Bottom of the lowest band, from local energies, in a rhombohedral lattice with space group R3

A particle in the infinite continuum has H = −∇² + V, where

V = 0.3 C₁ − 0.3 C₂ − 0.3 C₃
C₁ = cos(x + z) + cos(y − z) + cos(x − y − z)
C₂ = sin(2x − y) − sin(x − 2y) − sin(x + y)
C₃ = sin(x − 2z) − sin(y + 2z) − sin(x − y + 2z)

The coordinates are the phases bᵢ·r of the conventional cell's reciprocal basis, so ∇² = ∂x² + ∂x∂y + ∂y² + 0.75∂z², with energies in units of ħ²b₁²/2m. Reciprocal vectors G = (h, j, l) have integer entries with j + l − h divisible by 3, and |G|² = h² + hj + j² + 0.75l². Bound the least energy E₀, which is measured from V's mean.

Bounds are rounded outwards (lower ones down, upper ones up). Percentages come from the printed numbers.

Term by term V ≥ −(0.3×3 + 0.3×3 + 0.3×3) = −2.7, and subdividing the cell proves V ≥ v = −1.59. To improve on E₀ ≥ −1.59, write H = (∇ + ∇S)†·(∇ + ∇S) + ε, with S real and periodic. Here ε = V + ∇²S − |∇S|² is the local energy of exp(−S). The first term is nonnegative and annihilates exp(−S), so min ε ≤ E₀ ≤ max ε (Barta).

Build S from C₁, C₂ and C₃. Each symmetrized wave C below has −∇²C = tC, so its coefficient in ∇Cᵢ·∇Cⱼ is that in CᵢCⱼ times (tᵢ + tⱼ − t)/2.

wave | t | size at most
C₁ | 1.75 | 3
C₂ | 3 | 3
C₃ | 4 | 3
C₄ = sin(x + z) − sin(y − z) − sin(x − y − z) | 1.75 | 3
C₅ = cos(2x − y) + cos(x − 2y) + cos(x + y) | 3 | 3
C₆ = cos(x − 2z) + cos(y + 2z) + cos(x − y + 2z) | 4 | 3
C₇ = sin(2x − z) − sin(2y + z) − sin(2x − 2y + z) | 4.75 | 3
C₈ = sin 3z | 6.75 | 1
C₉ = cos(2x + 2z) + cos(2y − 2z) + cos(2x − 2y − 2z) | 7 | 3
C₁₀ = sin(3x − y + z) − sin(2x − 3y − z) − sin(x + 2y − z) | 7.75 | 3
C₁₁ = sin(3x − 2y − z) − sin(2x + y + z) − sin(x − 3y + z) | 7.75 | 3
C₁₂ = cos 3x + cos 3y + cos(3x − 3y) | 9 | 3
C₁₃ = sin(2x − y + 3z) − sin(x − 2y − 3z) − sin(x + y − 3z) | 9.75 | 3
C₁₄ = sin(2x − y − 3z) − sin(x − 2y + 3z) − sin(x + y + 3z) | 9.75 | 3
C₁₅ = cos(3x − y − 2z) + cos(2x − 3y + 2z) + cos(x + 2y + 2z) | 10 | 3
C₁₆ = cos(3x − 2y + 2z) + cos(2x + y − 2z) + cos(x − 3y − 2z) | 10 | 3
C₁₇ = cos(4x − 2y) + cos(2x − 4y) + cos(2x + 2y) | 12 | 3
C₁₈ = cos(x + 4z) + cos(y − 4z) + cos(x − y − 4z) | 13 | 3
C₁₉ = cos(2x − 4z) + cos(2y + 4z) + cos(2x − 2y + 4z) | 16 | 3

C₁² = 3/2 + C₅ + C₆ + (1/2) C₉, so |∇C₁|² = 21/8 + (1/4) C₅ − (1/4) C₆ − (7/8) C₉
C₁C₂ = (1/2) C₁₀ + (1/2) C₁₁, so ∇C₁·∇C₂ = −(3/4) C₁₀ − (3/4) C₁₁
C₁C₃ = −C₄ + (1/2) C₇ − (3/2) C₈ − (1/2) C₁₃ + (1/2) C₁₄, so ∇C₁·∇C₃ = −2 C₄ + (1/4) C₇ + (3/4) C₈ + C₁₃ − C₁₄
C₂² = 3/2 − C₅ + C₁₂ − (1/2) C₁₇, so |∇C₂|² = 9/2 − (3/2) C₅ − (3/2) C₁₂ + (3/2) C₁₇
C₂C₃ = −(1/2) C₁₅ + (1/2) C₁₆, so ∇C₂·∇C₃ = (3/4) C₁₅ − (3/4) C₁₆
C₃² = 3/2 + C₅ − C₁₈ − (1/2) C₁₉, so |∇C₃|² = 6 + (5/2) C₅ + (5/2) C₁₈ + 2 C₁₉

For S = s₁C₁ + s₂C₂ + s₃C₃, ε has mean −2.625 s₁² − 4.5 s₂² − 6 s₃², and its terms include C₁ times 0.3 − 1.75 s₁, C₂ times −0.3 − 3 s₂ and C₃ times −0.3 − 4 s₃.

The coefficients 6/35, −0.1 and −0.075 would make ∇²S cancel V. Tuned for a term-by-term estimate, S = 0.17 C₁ − 0.1 C₂ − 0.075 C₃ gives
ε = −0.1546125 + 0.0025 C₁ − 0.051 C₄ − 0.0062875 C₅ + 0.007225 C₆ + 0.006375 C₇ + 0.019125 C₈ + 0.0252875 C₉ − 0.0255 C₁₀ − 0.0255 C₁₁ + 0.015 C₁₂ + 0.0255 C₁₃ − 0.0255 C₁₄ − 0.01125 C₁₅ + 0.01125 C₁₆ − 0.015 C₁₇ − 0.0140625 C₁₈ − 0.01125 C₁₉.
The waves add up to at most 0.8546 in size, so E₀ ≥ −1.010.

Tuned for the true minimum, S = 0.11 C₁ − 0.073 C₂ − 0.067 C₃ gives
ε = −0.082677 + 0.1075 C₁ − 0.081 C₂ − 0.032 C₃ − 0.02948 C₄ − 0.006254 C₅ + 0.003025 C₆ + 0.003685 C₇ + 0.011055 C₈ + 0.0105875 C₉ − 0.012045 C₁₀ − 0.012045 C₁₁ + 0.0079935 C₁₂ + 0.01474 C₁₃ − 0.01474 C₁₄ − 0.0073365 C₁₅ + 0.0073365 C₁₆ − 0.0079935 C₁₇ − 0.0112225 C₁₈ − 0.008978 C₁₉.
At (0, 0, π), ε ≈ −0.444, and subdivision proves −0.466 ≤ ε ≤ 0.37 everywhere.

Since min ε is concave in S, it can be maximized numerically, and then proved by subdivision. The listed waves join S in order of their terms' sizes in the last ε above. The shortfall is measured from the upper end of −0.15486 ≤ E₀ ≤ −0.15485, which Ritz's method and a Schur complement give in 505 fully symmetric functions (the ground state is positive, so it has that symmetry).

waves in S | rounded coefficients of C₁, C₂, C₃ | E₀ ≥ | relative shortfall | time
C₁, C₂ and C₃ | 0.11, −0.073, −0.067 | −0.461 | 198% | 56 ms
+ C₄, C₁₃ | 0.15, −0.082, −0.063 | −0.289 | 87% | 0.3 s
+ C₁₀, C₁₁, C₁₄ | 0.14, −0.083, −0.065 | −0.282 | 82% | 0.6 s
+ C₉, C₁₂, C₁₇, C₁₈, C₁₉ | 0.16, −0.088, −0.070 | −0.212 | 37% | 0.7 s
+ C₅, C₆, C₇, C₈, C₁₅, C₁₆ | 0.16, −0.092, −0.072 | −0.194 | 25% | 0.8 s
+ 19 more from the previous row's ε | 0.16, −0.096, −0.071 | −0.183 | 18% | 1.2 s

Second-order perturbation theory gives −0.3²×(3/2)/1.75 − 0.3²×(3/2)/3 − 0.3²×(3/2)/4 ≈ −0.15589, which is provably too low, by about 0.67% of |E₀|.

Scale V by λ, and compare the first row's bound and relative shortfall with those of the Schur complement on the 7 functions of least t, which lowers λV among the rest to a floor proved afresh for each λ. Barta's bounds use the unrounded coefficients.

λ | E₀ at most | floor of λV | rounded coefficients in S | Barta | Schur
0.25 | −0.00973981 | −0.397 | 0.038, −0.024, −0.019 | −0.03989 (310%) | −0.00974049 (0.0070%)
1 | −0.15485 | −1.59 | 0.11, −0.073, −0.067 | −0.461 (198%) | −0.15565 (0.52%)
4 | −2.13 | −6.34 | 0.24, −0.12, −0.18 | −3.44 (62%) | −2.87 (35%)
16 | −16.0 | −25.4 | 0.48, −0.13, −0.41 | −18.8 (18%) | −24.5 (53%)

Barta's bound is the higher only at λ = 16.